Two-sided bounds on the three lowest ¹D° levels of the two-electron ion with Z = 1.5

Two electrons move in continuous space around a fixed nucleus of charge 1.5. In atomic units,
H = p₁²/2 + p₂²/2 − 1.5/r₁ − 1.5/r₂ + 1/r₁₂.
The ¹D° sector has L = 2, odd parity and symmetry in the positions of 1 and 2. It has no s orbitals, so its continuum starts at E∞ = −0.28125, the 2p energy of the one-electron ion. Enclose its lowest levels E₁ ≤ E₂ ≤ E₃, relative to the binding energies Bₖ = E∞ − Eₖ.

Bounds and the final ranges are rounded outwards (lower ends down, upper ends up). Gaps, shortfalls and percentages in the text come from the printed numbers, unless stated otherwise.

Dropping the repulsion. Removing the positive term 1/r₁₂ lowers every level and leaves the hydrogenic energies −1.125/n₁² − 1.125/n₂², of which those with both particles above 2p lie in the continuum. So E₁ ≥ −0.40625 (2p3d), E₂ ≥ −0.35157 (2p4d), E₃ ≥ −0.32625 (2p5d) and E₄ ≥ −0.31250 (2p6d). These products are symmetrized and coupled to L = 2. The radial functions begin 2p ∝ r exp(−0.75r), 3d ∝ r² exp(−0.5r), 4d ∝ r²(1 − 0.125r) exp(−0.375r), 5d ∝ r²(1 − 0.2r + 0.00857r²) exp(−0.3r) and 6d ∝ r²(1 − 0.25r + (1/56)r² − 3.72e-4r³) exp(−0.25r).

Bazley's projection. Part of the repulsion can be put back: summed over the lowest j of these states, Cauchy–Schwarz gives 1/r₁₂ ≥ Σ |m⟩(D⁻¹)ₘₙ⟨n| with Dₘₙ = ⟨m|r₁₂|n⟩. For 2p3d, 2p4d, 2p5d and 2p6d,
D ≈ [8.10, −1.95, −0.710, −0.399; −1.95, 14.5, −3.95, −1.51; −0.710, −3.95, 23.3, −6.23; −0.399, −1.51, −6.23, 34.2],
D⁻¹ ≈ [0.129, 0.0201, 0.00839, 0.00392; 0.0201, 0.0765, 0.0153, 0.00640; 0.00839, 0.0153, 0.0483, 0.00958; 0.00392, 0.00640, 0.00958, 0.0313],
whose diagonal keeps 92%, 91%, 88% and 80% of their mean repulsions 0.140, 0.0838, 0.0552 and 0.0389. Adding such a matrix, unrounded, to the j energies and diagonalizing gives the bounds below, for some of the j tried. States left out keep their energies, and are named in brackets where they set a bound.
j | up to | E₁ ≥ | E₂ ≥ | E₃ ≥ | E₄ ≥
1 | 2p3d | −0.35157 (2p4d) | −0.32625 (2p5d) | −0.31250 (2p6d) | −0.30421 (2p7d)
2 | 2p4d | −0.32625 (2p5d) | −0.31250 (2p6d) | −0.30421 (2p7d) | −0.29883 (2p8d)
3 | 2p5d | −0.31250 (2p6d) | −0.30421 (2p7d) | −0.29883 (2p8d) | −0.29777
4 | 2p6d | −0.30421 (2p7d) | −0.29883 (2p8d) | −0.29778 | −0.29514 (2p9d)
5 | 2p7d | −0.29883 (2p8d) | −0.29778 | −0.29514 (2p9d) | −0.29250 (2p10d)
6 | 2p8d | −0.29778 | −0.29514 (2p9d) | −0.29250 (2p10d) | −0.29055 (2p11d)
11 | 2p13d | −0.29778 | −0.29015 | −0.28699 (2p14d) | −0.28680
12 | 2p14d | −0.29778 | −0.29015 | −0.28680 | −0.28625 (2p15d)
13 | 2p15d | −0.29778 | −0.29015 | −0.28680 | −0.28565 (2p16d)
14 | 2p16d | −0.29778 | −0.29015 | −0.28680 | −0.28515 (2p17d)
15 | 2p17d | −0.29778 | −0.29015 | −0.28680 | −0.28504
21 | 2p23d | −0.29778 | −0.29015 | −0.28680 | −0.28504

Temple and Lehmann. Take the bound on E₄ as ρ = −0.28504. No level lies between E₃ and ρ, so (H − E₃)(H + 0.28504) ≥ 0. Any ψ with ⟨H⟩ < −0.28504 and variance σ² then gives E₃ ≥ ⟨H⟩ − σ²/(−0.28504 − ⟨H⟩). Temple's bound uses the third Rayleigh–Ritz function, and Lehmann's the function that maximizes the right-hand side, among
ψ = [Aw₂P(Ω) + Aw₁P(Ω − 2)] exp(−0.75r₁ − 0.077r₂) + Aw₂P(Ω − 2) exp(−0.87r₁ − 0.87r₂) + (1 ↔ 2),
where wⱼ = xⱼ + iyⱼ, A = w₁z₂ − z₁w₂, and each P(n) is any polynomial of degree n in r₁, r₂, r₁₂ (absent for n < 0). For φ = Aw₂ exp(−0.75r₁ − 0.077r₂), with θᵢ the angle at particle i,
Hφ/φ ≈ −0.28421 − 1.269/r₂ + 1/r₁₂,
[H, r₁₂]φ/φ ≈ −5/r₁₂ + 0.75 cos θ₁ + 0.077 cos θ₂ + w₁/(w₂r₁₂),
so a factor 1 + 0.25r₁₂ cancels φ's pole at r₁₂ = 0. In ψ the exchange term adds a node there, which changes that factor to 1 + (1/6)r₁₂. The table gives the Ritz upper bound, that function's variance, the two lower bounds, and the gap from Lehmann to Ritz.
Ω | terms | Ritz | σ² | Temple | Lehmann | gap/B₃ | seconds
1 | 4 | −0.1017 | 0.00725 | – | – | – | 0.04
2 | 12 | −0.28582 | 5.61e-6 | −0.2931 | −0.2873 | 0.27 | 0.1
3 | 28 | −0.28625 | 1.69e-5 | −0.301 | −0.28694 | 0.13 | 0.2
4 | 55 | −0.28651 | 2.21e-5 | −0.302 | −0.28682 | 0.057 | 0.4
5 | 96 | −0.28663 | 1.20e-5 | −0.2942 | −0.28681 | 0.033 | 0.9
6 | 154 | −0.28666 | 3.67e-6 | −0.2890 | −0.28679 | 0.024 | 2
7 | 232 | −0.286672 | 8.31e-7 | −0.28719 | −0.286744 | 0.013 | 6
Up to Ω = 1 the Ritz value exceeds −0.28504, so no lower bound is given. Interval arithmetic certifies −0.286744 ≤ E₃ ≤ −0.286672, and the upper bound gives the scale B₃ ≈ 0.005422.

A certificate of 10 terms:
ψ = (1 + 0.0067r₁₂ − 0.0034r₂² + 0.0000011r₁r₂ − 0.0004r₂r₁₂ + 0.00006r₂³ − 0.0000035r₁r₂² + 0.0000048r₂²r₁₂ + 0.0000034r₁r₂r₁₂) Aw₂ exp(−0.75r₁ − 0.077r₂) + (2r₁₂) Aw₂ exp(−0.87r₁ − 0.87r₂) + (1 ↔ 2)
has ⟨H⟩ ≈ −0.285673 and σ² ≈ 8.04e-7. Subtracting 8.04e-7/0.000633 gives E₃ ≥ −0.28695, which is 0.051 B₃ short of the upper bound. Refitting without each term in turn, with unrounded coefficients, multiplies the shortfall by 1.9, 1.0, 3.7, 1.0, 1.1, 5.5, 1.0, 1.1, 1.0, 1.0. With so few terms the bound is still weaker than Bazley's −0.28680.

Where the slack in E₃ is. By quadrature, each range of the larger distance holds these shares of the Ritz function's probability and variance:
max(r₁, r₂) | probability at Ω = 5 | σ² at Ω = 2 | σ² at Ω = 5
below 1 | < 0.1% | 0.1% | 6.0%
1 to 9 | 2.1% | 60.5% | 72.2%
9 to 60 | 32.0% | 34.7% | 18.5%
60 to 200 | 65.9% | 4.7% | 3.2%
above 200 | < 0.1% | < 0.1% | 0.1%

Level 2. The lower bound on E₃, rounded down, now serves as ρ = −0.28675, with
ψ = [Aw₂P(Ω) + Aw₁P(Ω − 2)] exp(−0.75r₁ − 0.21r₂) + Aw₂P(Ω − 2) exp(−0.87r₁ − 0.87r₂) + (1 ↔ 2). Its first term has Hφ/φ ≈ −0.3033 − 0.87/r₂ + 1/r₁₂.
Ω | terms | Ritz | σ² | Temple | Lehmann | gap/B₂ | seconds
1 | 4 | −0.2856 | 3.31e-4 | – | – | – | 0.03
2 | 12 | −0.28884 | 7.08e-5 | −0.323 | −0.2965 | 0.89 | 0.1
3 | 28 | −0.28973 | 1.36e-5 | −0.2943 | −0.2913 | 0.18 | 0.2
4 | 55 | −0.28986 | 3.13e-6 | −0.2909 | −0.29006 | 0.023 | 0.5
5 | 96 | −0.289886 | 4.40e-7 | −0.29003 | −0.289899 | 0.0015 | 0.9
6 | 154 | −0.28988899 | 5.30e-8 | −0.289906 | −0.28988994 | 1.1e-4 | 2
7 | 232 | −0.289889230 | 5.18e-9 | −0.2898909 | −0.289889299 | 8.0e-6 | 6
Up to Ω = 1 the Ritz value exceeds −0.28675, so no lower bound is given. So −0.289889299 ≤ E₂ ≤ −0.289889230, and the upper bound gives the scale B₂ ≈ 0.008639.

A certificate of 9 terms:
ψ = (1 − 0.18r₂ + 0.04r₁₂ + 0.015r₂² − 0.00094r₁r₂ − 0.0022r₂r₁₂ + 0.00088r₁r₁₂ − 0.00046r₂³ + 0.0000027r₁r₂²) Aw₂ exp(−0.75r₁ − 0.21r₂) + (1 ↔ 2)
has ⟨H⟩ ≈ −0.29027 and σ² ≈ 1.06e-5. Subtracting 1.06e-5/0.00352 gives E₂ ≥ −0.2933, which is 0.39 B₂ short of the upper bound. Refitted without each term in turn, the shortfall grows by factors of 1.5, 1.5, 1.4, 1.7, 1.0, 1.5, 1.0, 2.1, 1.0. With so few terms the bound is still weaker than Bazley's −0.29015.

Uncertified moments of three trial functions for E₂, where a cusp is the mean logarithmic slope of ψ/A at contact:
function | Ritz, Ω = 2 | Lehmann, Ω = 2 | Ritz, Ω = 7
⟨r₁⟩ = ⟨r₂⟩ | 15.74 | 16.30 | 20.29
⟨r₁₂⟩ | 28.50 | 29.49 | 37.49
⟨1/r₁₂⟩ | 0.04645 | 0.03651 | 0.03547
cusp in r₁ (Kato's value: −0.75) | −0.7489 | −0.7499 | −0.7500

Level 1. The lower bound on E₂, rounded down, now serves as ρ = −0.28989, with
ψ = [Aw₂P(Ω) + Aw₁P(Ω − 2)] exp(−0.75r₁ − 0.28r₂) + Aw₂P(Ω − 2) exp(−0.87r₁ − 0.87r₂) + (1 ↔ 2). Its first term has Hφ/φ ≈ −0.32045 − 0.66/r₂ + 1/r₁₂.
Ω | terms | Ritz | σ² | Temple | Lehmann | gap/B₁ | seconds
0 | 1 | −0.2936 | 4.43e-4 | −0.42 | −0.42 | 8.0 | 0.02
1 | 4 | −0.2962 | 7.78e-5 | −0.309 | −0.308 | 0.75 | 0.02
2 | 12 | −0.29698 | 1.13e-5 | −0.2986 | −0.29799 | 0.064 | 0.07
3 | 28 | −0.29705 | 1.80e-6 | −0.29731 | −0.29717 | 0.0076 | 0.2
4 | 55 | −0.2970581 | 1.54e-7 | −0.297080 | −0.2970657 | 4.8e-4 | 0.5
5 | 96 | −0.29705856 | 1.06e-8 | −0.2970601 | −0.29705900 | 2.8e-5 | 1
6 | 154 | −0.2970585919 | 7.81e-10 | −0.29705871 | −0.297058629 | 2.3e-6 | 2
7 | 232 | −0.2970585932 | 5.97e-11 | −0.2970586016 | −0.2970585971 | 2.5e-7 | 6
So −0.2970585971 ≤ E₁ ≤ −0.2970585932, and the upper bound gives the scale B₁ ≈ 0.01581.

A certificate of 8 terms:
ψ = (1 − 0.11r₂ + 0.12r₁₂ + 0.011r₂² − 0.007r₁r₂ − 0.011r₂r₁₂ + 0.007r₁r₁₂ + 0.00029r₂²r₁₂) Aw₂ exp(−0.75r₁ − 0.28r₂) + (1 ↔ 2)
has ⟨H⟩ ≈ −0.296940 and σ² ≈ 6.11e-6. Subtracting 6.11e-6/0.00705 gives E₁ ≥ −0.29781, which is 0.048 B₁ short of the upper bound. Refitted without each term in turn, the shortfall grows by factors of 4.3, 2.3, 4.1, 7.2, 2.9, 2.4, 2.9, 1.8. With so few terms the bound is still weaker than Bazley's −0.29778.

Lehmann's bound on E₁ at Ω = 5, with other proved values of ρ, each rounded down, and its shortfall from the upper bound −0.2970585932:
level that ρ bounds, and how | ρ | E₁ ≥ | shortfall/B₁
E₂, Bazley, j = 6 | −0.29514 | −0.29706045 | 1.2e-4
E₂, Bazley, j = 21 | −0.29015 | −0.29705904 | 2.8e-5
E₂, as above | −0.28989 | −0.29705900 | 2.6e-5
Lehmann's method can also skip a level. Bazley gives E₃ ≥ −0.2868, and if (H − E)(H + 0.2868) is negative on a two-dimensional space, then two levels lie in between, so E₁ > E. At Ω = 5 that gives E₁ ≥ −0.29705890, and cuts the shortfall from 2.6e-5 to 1.9e-5 B₁.

Bazley's slack. At j = 21, with an eigenvector of about 0.735 2p4d − 0.581 2p3d − 0.346 2p5d + 0.054 2p6d + …, the bound E₁ ≥ −0.29778 falls short of the best upper bound by 0.046 B₁. By the unrounded bounds, adding the single state 3p3d recovers 20% of the shortfall, 3p4d 0.25%, 3d4p 0.39%, 3d4f 38%, 4p4d 0.40% and 4d4f 6.3%. These gains needn't add, and these states together recover 65%.

What follows. Far out, the outer electron feels −0.5/r, so B = 0.125/ν² defines an effective quantum number ν. One unit of energy is about 27.211 eV, and the approximate values come from the lower ends. The last 3 columns show how far each lower bound falls short of the best upper one, divided by that level's scale.
k | Bₖ | ≈ Bₖ in eV | ν | no repulsion | Bazley | Lehmann
1 | 0.0158085932 to 0.0158085971 | 0.430 | 2.811 to 2.812 | 6.9 | 0.046 | 2.5e-7
2 | 0.008639230 to 0.008639299 | 0.235 | 3.803 to 3.804 | 7.1 | 0.030 | 8.0e-6
3 | 0.005422 to 0.005494 | 0.148 | 4.76 to 4.81 | 7.3 | 0.024 | 0.013